A correlation in the Blume–Emery–Griffiths model on the hyperhoneycomb lattice

The infinite hyperhoneycomb lattice has sites A, B, C and D in each cell (x,y,z). The bonds are A–B, A–B(0,−1,0), A–D(0,0,−1), B–C, C–D, C–D(−1,0,0) and their translates, where a bare letter means cell 0. Each site has a spin σ = +1, 0 or −1. The Boltzmann weight has a factor (2/3)^(σᵢσⱼ) · (1/2)^(σᵢ²σⱼ²) for each bond and 4^(σᵢ²) for each site. Bound ⟨σᵢσⱼ⟩ on sites B and C, averaged over the lattice's symmetries, in any periodic Gibbs state.

Bounds are rounded outwards (lower ones down, upper ones up), and the gaps between them come from the printed numbers.

Averaging over lattice symmetries and reversing all spins keeps a state Gibbs. In a Gibbs state any finite set of free sites has Boltzmann probabilities given its boundary (the Dobrushin–Lanford–Ruelle equations), but the boundary's distribution is unknown. So any quantity's average lies between its least and greatest conditional mean, and terms that average to zero by symmetry may be added to it first. The tables give these conditional means, with one boundary state for each distinct row of means, and in each ⟨X⟩ is the wanted average.

Let site 0 = A be free, with the boundary 1 = B, 2 = B(0,−1,0), 3 = D(0,0,−1). Take X = σ₀σ₃, Y = σ₀² and V = σ₃². By symmetry ⟨Y⟩ = ⟨V⟩.
boundary | odds +:0:− | X | Y | V | X − (3/7)(Y − V) | X + (1/7)(Y − V)
+++ | 64:432:729 | −19/35 | 0.64735 | 1 | −0.39172 | −0.593
++0 | 16:36:81 | 0 | 97/133 | 0 | −0.313 | 0.104
++− | 4:12:9 | 1/5 | 13/25 | 1 | 0.406 | 23/175
+0+ | 16:36:81 | −65/133 | 97/133 | 1 | −0.373 | −0.527
+00 | 4:3:9 | 0 | 13/16 | 0 | −0.348 | 0.116
+0− | 1:1:1 | 0 | 2/3 | 1 | 0.143 | −0.048
+−+ | 4:12:9 | −1/5 | 13/25 | 1 | 0.006 | −0.269
+−0 | 1:1:1 | 0 | 2/3 | 0 | −0.286 | 0.095
00+ | 4:3:9 | −5/16 | 13/16 | 1 | −0.232 | −0.339
000 | 4:1:4 | 0 | 8/9 | 0 | −0.381 | 0.127
X − (3/7)(Y − V) is least at +++, so ⟨X⟩ ≥ −0.3918. X + (1/7)(Y − V) is greatest at ++−, so ⟨X⟩ ≤ 23/175.

Let sites 0 = D(0,0,−1) and 1 = A be free, with the boundary 2 = C(0,0,−1), 3 = C(1,0,−1), 4 = B, 5 = B(0,−1,0). Take X = σ₀σ₁, Y = (σ₀² + σ₁²)/2 and V = (σ₂² + σ₃² + σ₄² + σ₅²)/4. By symmetry ⟨Y⟩ = ⟨V⟩.
boundary | X | Y | V | X − (1/27)(Y − V) | X + (3/13)(Y − V)
++++ | 0.0263 | 0.6168 | 1 | 0.040 | −0.0621
+++0 | −0.0585 | 0.6711 | 3/4 | −0.056 | −0.077
+++− | −0.130 | 0.611 | 1 | −0.116 | −0.220
++00 | −0.1922 | 0.7284 | 1/2 | −0.201 | −0.139
++0− | −0.271 | 0.699 | 3/4 | −0.269 | −0.283
++−− | −0.298 | 0.664 | 1 | −0.286 | −0.376
+0+0 | −1/8 | 47/65 | 1/2 | −0.133 | −0.074
+0+− | −65/433 | 283/433 | 3/4 | −0.147 | −0.172
+000 | −65/289 | 449/578 | 1/4 | −0.244 | −0.103
+00− | −13/49 | 181/245 | 1/2 | −0.274 | −0.210
+−+− | −5/43 | 25/43 | 1 | −0.101 | −0.213
+−00 | −10/59 | 41/59 | 1/2 | −0.177 | −0.125
0000 | −8/31 | 128/155 | 0 | −0.28865 | −0.067
X − (1/27)(Y − V) is least at 0000, so ⟨X⟩ ≥ −0.2887. X + (3/13)(Y − V) is greatest at ++++, so ⟨X⟩ ≤ −0.0621.

Using every such identity gives a linear program for the boundary states' probabilities. Each row below adds one set of free sites, which replaces any that it contains. Gaps are relative to |⟨σᵢσⱼ⟩|, which is 0.171 at the last row's midpoint.
region added | unknowns | ⟨σᵢσⱼ⟩ ≥ | ⟨σᵢσⱼ⟩ ≤ | gap | time
each single site | 10 | −0.389 | 0.130 | 304% | <0.01 s
D(0,0,−1), A | 13 | −0.287 | −0.063 | 131% | <0.01 s
B(0,−1,0), A | 38 | −0.261 | −0.101 | 94% | 0.01 s
B(0,−1,0), C(0,−1,0), A | 82 | −0.208 | −0.137 | 42% | 0.03 s
A, B, A(0,1,0) | 152 | −0.208 | −0.142 | 39% | 0.08 s
D(0,0,−1), B(0,−1,0), C(0,−1,0), A | 186 | −0.196 | −0.149 | 27% | 0.2 s
D(0,0,−1), D(0,1,−1), A, B, A(0,1,0) | 448 | −0.184 | −0.158 | 15% | 2 s

In row 5, the range is [−0.275, −0.018] from one region and its own symmetries alone, [−0.251, −0.102] with identities between single sites and [−0.208, −0.140] with those between pairs. With the weight (2/3)^(σᵢσⱼ) changed to w^(σᵢσⱼ), row 5 gives [−0.831, −0.226] at w = 1/3, [−0.482, −0.200] at w = 1/2, [−0.097, −0.084] at w = 4/5 and [−0.055, −0.052] at w = 7/8.